Orientation of ¹³⁹La⁷⁹Br in 40 kV/cm and 500 GW/cm²

Treat ¹³⁹La⁷⁹Br as a rigid linear rotor with B = 1.368 GHz. A static field of 40 kV/cm acts on its dipole of 3.57 D, and a nonresonant laser of 500 GW/cm², polarized along that field, acts on its polarizability anisotropy of 0.26 Å³ (B3LYP/def2-TZVPPD). The coupling is 0.5034 GHz per D·kV/cm and 0.3163 GHz per Å³·GW/cm². In units of B, rounded, with constants dropped and nuclear spin ignored,

H = J² − 52.5 cos θ − 30.1 cos²θ,

where θ is the angle between axis and field. The angular momentum J has projection M = 3 on the field. Bound the lowest energy E in this sector, and its ⟨cos θ⟩. All claims are about this model, not about experiment.

Bounds, including derived ones and the tabulated min U and max U, are rounded outwards (lower ones down, upper ones up). Slacks come from the printed numbers.

Put c = cos θ and write the state's θ dependence as (1 − c²)^(3/2)f(c). Then H takes f to −(1 − c²)f″ + 8cf′ + (12 − 52.5c − 30.1c²)f. Dropping the derivatives gives E ≥ −70.60, from c = 1. The field-free state f = 1 has ⟨c⟩ = 0 and ⟨c²⟩ = 1/9, so E ≤ 8.66.

For f = exp(∫W dc) the local energy is

U = 12 − 52.5c − 30.1c² + 8cW − (1 − c²)(W′ + W²),

and Barta's inequalities put E between its least and greatest values on [−1, 1]. The least is concave in W, so finding a good polynomial W is a convex problem.

W = 5.84 gives U = −22.1056 − 5.78c + 4.0056c², with minimum −24.1907 at c = 0.72.

W = 5.9614 − 0.1512c gives U ≈ −23.38709 − 3.00607c + 4.05463c² − 1.80273c³ + 0.02286c⁴, with minima −24.1190 at c = 0.65 and −24.1184 at c = 1.

W = 6.02006 − 0.28967c + 0.08242c² gives U ≈ −23.9514524 − 1.0166984c + 2.457837c² − 2.6157124c³ + 1.0694623c⁴ − 0.0477492c⁵ + 0.0067931c⁶, with minima −24.106852 at c = 0.5 and −24.106855 at c = 0.8.

In the table, Ritz's upper bound uses a polynomial f of one degree more than W. Degree 25 gives E ≤ −24.10587350, which is 32.8 below the field-free state's energy. Slack is the distance from min U up to that bound, relative to 32.8. The moments are those of the dual optimum, an uncertified distribution on the lowest points of U.

degree of W | min U | slack | max U | Ritz | ⟨c⟩ | ⟨c²⟩ | time
0 | −24.191 | 0.26% | −12 | −7 | 0.715 | 0.511 | 40 ms
1 | −24.119 | 0.040% | −14.5 | −16.5 | 0.707 | 0.518 | 50 ms
2 | −24.10686 | 0.0030% | −16.7 | −21.2 | 0.706 | 0.519 | 70 ms
3 | −24.10607 | 0.00060% | −18.2 | −23.21 | 0.706 | 0.519 | 100 ms
5 | −24.1058785 | 1.5×10⁻⁵% | −20.6 | −24.069 | 0.706 | 0.519 | 200 ms

The state of degree 25 has ⟨c⟩ = 0.706 and ⟨c²⟩ = 0.519. Altogether −24.1058785 ≤ E ≤ −24.10587350, or about −32.98 GHz for ¹³⁹La⁷⁹Br. Barta's lower bound is closer than Ritz's upper one in every row. The constant W = 52.5/8 would make U flat, and the bound exact, if the cos²θ coupling were W² ≈ 43.1 in place of 30.1.

E is concave in the coupling x = 52.5 of cos θ, with slope −⟨cos θ⟩. Lower bounds on either side (each from its own W), with the Ritz bound at x (rounded up), therefore enclose the slope. W of degree 0 gives E ≥ −22.06 at x = 49.5 and E ≥ −26.35 at 55.5, so (−22.06 + 24.1)/3 ≤ ⟨cos θ⟩ ≤ (−24.1 + 26.35)/3, or 0.680 ≤ ⟨cos θ⟩ ≤ 0.750. W of degree 1 gives E ≥ −22.006 at x = 49.5 and E ≥ −26.249 at 55.5, so (−22.006 + 24.105)/3 ≤ ⟨cos θ⟩ ≤ (−24.105 + 26.249)/3, or 0.699 ≤ ⟨cos θ⟩ ≤ 0.715. W of degree 5 gives E ≥ −24.035304 at x = 52.4 and E ≥ −24.176472 at 52.6, so (−24.035304 + 24.105873)/0.1 ≤ ⟨cos θ⟩ ≤ (−24.105873 + 24.176472)/0.1, or 0.70569 ≤ ⟨cos θ⟩ ≤ 0.70599. The mean dipole of ¹³⁹La⁷⁹Br along the field is between 2.5193 and 2.5204 D.

Gaps and ratios use the printed bounds unless stated. Intermediate decimals and uncertified values are each rounded from full precision. The final lower bound is the table's at degree 5.